Heat-bath dynamics of sequences of 3 letters with forbidden neighbours

Each site of an infinite chain holds one of a, b, c. There may be no string cb or cc. All allowed configurations have equal weight. At rate 1 each site is redrawn given all the others. Bound the generator's gap Δ in equilibrium.

All bounds are rounded outwards (lower ones down, upper ones up). The percentage width comes from the printed bounds, as does the percentage after “at least”, which is rounded down.

Minus the generator is H = Σhᵢ, with projectors hᵢ = 1 − (conditional average over site i). In each context, with a dot for that site, the odds of a:b:c are
1:1:1 in a·a b·a
1:1:0 in a·b a·c b·b b·c
Elsewhere its value is forced.
The moves connect all fillings of 2 or more sites, so only constants are invariant.

Path coupling gives Δ ≥ κ if a one-site difference between two copies always heals faster, by κ, than it spreads. The same update rule extends to forbidden configurations, so the copies may pass through those. The difference heals at rate 1, and spreads at the total variation by which it shifts a neighbour's law. When the site beyond is a, b, c, that is:
difference | left | right | worst total
a/b | 1/3, 1/3, 0 | 0, 0, 0 | 1/3
a/c | 1/3, 1/3, 0 | 2/3, 1/2, 1/2 | 1
b/c | 0, 0, 0 | 2/3, 1/2, 1/2 | 2/3
So κ = 1 − 1 = 0, which fails.

On 2 free sites (in parentheses) between fixed ones, the nonzero blocks of H are
a(aa,ab,ac,ba,bb,bc,ca)a (and 1 more with this spectrum): [[8,−2,−2,−2,0,0,−2], [−2,7,−2,0,−3,0,0], [−2,−2,7,0,0,−3,0], [−2,0,0,8,−2,−2,−2], [0,−3,0,−2,7,−2,0], [0,0,−3,−2,−2,7,0], [−2,0,0,−2,0,0,4]]/6, characteristic polynomial x(x − 1)²(x − 2)²(9x² − 18x + 7), eigenvalues 0, (3 − √2)/3, 1 (×2), (3 + √2)/3, 2 (×2)
a(aa,ab,ba,bb,ca)b (and 3 more with this spectrum): [[7,−3,−2,0,−2], [−3,6,0,−3,0], [−2,0,7,−3,−2], [0,−3,−3,6,0], [−2,0,−2,0,4]]/6, characteristic polynomial x(x − 1)(x − 2)(6x² − 12x + 5), eigenvalues 0, (6 − √6)/6, 1, (6 + √6)/6, 2
c(aa,ab,ac)a: [[2,−1,−1], [−1,2,−1], [−1,−1,2]]/3, eigenvalues 0, 1 (×2)
c(aa,ab)b (and 1 more with this spectrum): [[1,−1], [−1,1]]/2, eigenvalues 0, 1

A short certificate, checked exactly, is M = 0.75{h₁,h₂} + 0.25{h₂,h₃} + {h₁,h₃} + ΣᵢΣ_P aᵢ(P) Pᵢ ≥ 0, where h = ΣP, with one projector P for each context:
context | a₁, a₂, a₃ | 1 − Σa
a·a | 0.3, 0.3, 0.05 | 0.35
a·b | −0.15, 0.8, 0 | 0.35
a·c | −0.1, 0.75, 0 | 0.35
b·a | 0.3, 0.25, 0.1 | 0.35
b·b | −0.2, 0.6, 0.25 | 0.35
b·c | −0.05, 0.5, 0.2 | 0.35
The anticommutators have total weight 1 at each distance up to 2, as in H², and farther terms commute and have products ≥ 0. So the translates of M add up to at most H² − 0.35H, and Δ ≥ 0.35.

The transfer matrix on a, b, c is [[1,1,1], [1,1,1], [1,0,0]]. From x(x² − 2x − 1) = 0 its top eigenvalue is 1 + √2, with left vector (1, 0.7071, 0.7071) and right (1, 1, 0.4142). Unrounded, these give P(aa) = 0.207, P(ab) = 0.207, P(ac) = 0.0858, P(ba) = 0.146, P(bb) = 0.146, P(bc) = 0.0607, P(ca) = 0.146, which add up to 1 before rounding.

Upper bounds. A test function Σₓe^(ikx)uₓ gives Δ ≤ f/S, its Dirichlet form over its variance, per site. Below, [w] is 1 where the string w occurs and 0 elsewhere. For u = [a] − [c] at k = π, f sums probability × rate × |change|² over one direction of each move that contributes: (b→a)a 0.146447 × 1/3 × 1; (b→a)b 0.146447 × 1/2 × 1; (b→a)c 0.0606602 × 1/2 × 1; (c→a) 0.146447 × 1/3 × 4; (c→b) 0.146447 × 1/3 × 1. S is the Fourier sum of the covariances at all distances, and both come from unrounded values. The best few distinct bounds from each length of string, with k the best multiple of π/2 or π/3 for each u:
u | mean | covariance at distance 0, 1, … | k | S | f | Δ ≤
[a] | 0.500 | 0.250, −0.0429, 0.00736 | π | 0.3536 | 0.2012 | 0.570
[c] | 0.146 | 0.125, −0.0214, 0.00368 | π | 0.1768 | 0.09763 | 0.553
[a] − [c] | 0.354 | 0.521, −0.150, 0.0258 | π | 0.8839 | 0.3964 | 0.449
[b] − [c] | 0.207 | 0.457, 0.0429, −0.00736 | 0 | 0.530 | 0.396 | 0.748
[ac] | 0.0858 | 0.0784, −0.00736, 0.00736 | π | 0.1109 | 0.08752 | 0.790
[ca] | 0.146 | 0.125, −0.0214, 0.00368 | π | 0.1768 | 0.09763 | 0.553
[aca] | 0.0858 | 0.0784, −0.00736, 0.00736 | π | 0.1109 | 0.08752 | 0.790
[bca] | 0.0607 | 0.0570, −0.00368, −0.00368 | 2π/3 | 0.0657 | 0.0708 | 1.08
Optimizing u on 2, 3, 4, 5, 6 sites (4, 10, 24, 58, 140 parameters, 0.2 s) gives Δ ≤ 0.4416, 0.434648, 0.434598, 0.434597, 0.434597 at k = π.

Lower bounds. Let εₘ be the least nonzero level of m consecutive terms with the worst fixed boundary. Terms more than 1 apart commute, so their products are ≥ 0, and ‖h‖ ≤ 1. Squaring the block and adding its translates, as Knabe did, then gives Δ ≥ (mεₘ − 1)/(m − 1). Gosset and Mozgunov's weights j(m + 1 − j) on the terms give (28/27)(ε₆ − 3/28) at m = 6. More flexibly, a semidefinite program makes Σᵢⱼhᵢhⱼ/(m − |i − j|) − γΣhᵢ/m + Y⊗1 − 1⊗Y ≥ 0 on the block, where Y acts on the excited states of m − 1 terms, within each class of strings that they connect. Over all translates Y cancels and only distant products are missing, so H² ≥ γH and Δ ≥ γ.
m | largest matrix | εₘ ≥ | that boundary | Knabe | Gosset–Mozgunov | unknowns in Y | γ | seconds
2 | 7 | 0.5285 | a…a | 0.057 | 0.057 | 10 | 0.358 | 0.05
3 | 17 | 0.4894 | a…a | 0.2341 | 0.263 | 87 | 0.4335 | 0.08
4 | 41 | 0.4703 | a…a | 0.293 | 0.321 | 577 | 0.434592 | 0.2
5 | 99 | 0.4597 | a…a | 0.324 | 0.346 | – | not run | 0.02
6 | 239 | 0.4532 | a…a | 0.343 | 0.358 | – | not run | 0.1

What mattered at m = 4. Each version of that inequality is limited by a worst block state (uncertified), whose products at distance 0, 1, … add up to about the best γ, in units of its energy. With Y = 0 it has 15, 35, 35, 15% of its energy on successive terms (averaged over degenerate states), whereas Y forces equal shares.
version | % of its energy in the leading contexts | products by distance | γ
Y = 0 | a·a: 45, b·a: 42, a·b: 4, b·b: 4, the rest: 5 | 1.000, −0.716, 0.018, ≈0 | 0.301
no products beyond distance 1 | a·a: 43, b·a: 42, b·b: 6, a·b: 5, the rest: 4 | 1.000, −0.614 | 0.386
full | a·a: 45, b·a: 38, b·b: 6, a·b: 6, the rest: 5 | 1.000, −0.584, 0.019, 0.0001 | 0.434592

So 0.434592 ≤ Δ ≤ 0.434597, a width of 0.0012% of the upper bound. The level ε₆ exceeds Δ by at least 4.2%.